Five strictly correlated electrons in a row of three Gaussian dots

On a continuous line, the density ρ is a sum of normalized peaks, with weights 2 for exp(−x²), 1.9 for exp(−(x − 4)²) and 1.1 for exp(−0.5(x − 6)²). Pairs at distance d repel with w = 1/(d + 1). V is the least mean repulsion of any plan, a joint distribution of the five positions with density ρ.

Bounds on the repulsion are rounded outwards (lower ones down, upper ones up), but the terms of a sum to the nearest. Gaps come from the printed numbers.

Let N(x) be the mean number to the left of x. For falling, convex w, Seidl's plan is optimal (Colombo, De Pascale and Di Marino): draw t uniformly from (0, 1), and put the electrons where N(x) = t, t + 1, t + 2, t + 3 and t + 4. It keeps the count in every interval as steady as whole numbers allow. Here the electrons' territories meet at x = 0.00, 2.00, 4.02 and 5.12.

To bound its energy, cut t into K equal slices. Since w is convex, a pair's mean repulsion in a slice is at least w at its mean distance (Jensen), and at most the chord of w there, drawn across all distances that the positions' ranges allow (w at the least, if they are unbounded). For K = 5, with the chords from unrounded positions:
t | ranges of the positions | mean positions | repulsion ≥ | ≤
0 to 0.2 | −∞ to −0.91, 0.00 to 0.18, 2.00 to 3.11, 4.02 to 4.20, 5.12 to 5.49 | −1.2410, 0.0891, 2.7828, 4.1103, 5.2965 | 0.42917 + 0.19905 + 0.15745 + 0.13267 + 0.27073 + 0.19916 + 0.16110 + 0.42965 + 0.28460 + 0.45741 ≥ 2.720 | 2.946
0.2 to 0.4 | −0.91 to −0.60, 0.18 to 0.37, 3.11 to 3.42, 4.20 to 4.38, 5.49 to 5.90 | −0.74, 0.27, 3.28, 4.29, 5.69 | 0.49751 + 0.19920 + 0.16584 + 0.13459 + 0.24938 + 0.19920 + 0.15576 + 0.49751 + 0.29326 + 0.41667 ≥ 2.808 | 2.837
0.4 to 0.6 | −0.60 to −0.37, 0.37 to 0.60, 3.42 to 3.65, 4.38 to 4.59, 5.90 to 6.35 | −0.479, 0.479, 3.541, 4.483, 6.122 | 0.5107 + 0.1992 + 0.1677 + 0.1316 + 0.2462 + 0.1998 + 0.1505 + 0.5149 + 0.2793 + 0.3789 ≥ 2.778 | 2.803
0.6 to 0.8 | −0.37 to −0.18, 0.60 to 0.91, 3.65 to 3.84, 4.59 to 4.82, 6.35 to 6.91 | −0.273, 0.739, 3.748, 4.701, 6.613 | 0.4970 + 0.1992 + 0.1674 + 0.1268 + 0.2494 + 0.2015 + 0.1455 + 0.5120 + 0.2587 + 0.3434 ≥ 2.700 | 2.727
0.8 to 1 | −0.18 to 0.00, 0.91 to 2.00, 3.84 to 4.02, 4.82 to 5.12, 6.91 to ∞ | −0.089, 1.231, 3.933, 4.965, 7.452 | 0.4310 + 0.1991 + 0.1652 + 0.1171 + 0.2701 + 0.2112 + 0.1385 + 0.4921 + 0.2213 + 0.2868 ≥ 2.532 | 2.726

Averaging over the slices, with the last upper bound standing for V in gap/V:
K | V ≥ | V ≤ | gap/V | time
1 | 2.68 | 4.81 | 79% | 0.01 s
2 | 2.69 | 3.20 | 19% | 0.02 s
5 | 2.7076 | 2.8078 | 3.7% | 0.04 s
20 | 2.7119 | 2.7229 | 0.41% | 0.2 s
100 | 2.71256 | 2.71361 | 0.039% | 0.8 s
500 | 2.712616 | 2.712746 | 0.0048% | 4 s

The dual certificate is the Kantorovich potential u, whose slope at x is the leftward force from the other electrons when one is at x. With u(−∞) = 0, uncertified and from unrounded positions:
x | ρ | N(x) | the others | u′ | u
−1 | 0.42 | 0.157 | 0.1, 3.0, 4.2, 5.4 | 0.30 | 1.04
1 | 0.42 | 1.843 | −0.1, 3.9, 4.9, 7.1 | −0.09 | 1.25
2 | 0.040 | 2.000 | 0.0, 4.0, 5.1, 9.6 | 0.07 | 1.24
3 | 0.40 | 2.151 | −1.0, 0.1, 4.2, 5.4 | 0.20 | 1.35
4 | 1.1 | 2.975 | 0.0, 1.6, 5.1, 8.0 | 0.15 | 1.57
5 | 0.66 | 3.925 | −0.1, 1.3, 4.0, 7.5 | −0.23 | 1.41
6 | 0.46 | 4.446 | −0.5, 0.4, 3.5, 4.4 | −0.27 | 1.11
7 | 0.27 | 4.825 | −0.2, 1.0, 3.9, 4.9 | −0.20 | 0.87
8 | 0.059 | 4.975 | 0.0, 1.6, 4.0, 5.1 | −0.14 | 0.71

Moving the peaks, with their shapes fixed (K = 200):
centres | V ≥ | V ≤
0, 2, 3 | 3.76687 | 3.76741
0, 3, 4.5 | 3.12516 | 3.12561
0, 6, 9 | 2.20850 | 2.20904
0, 8, 12 | 1.91982 | 1.92042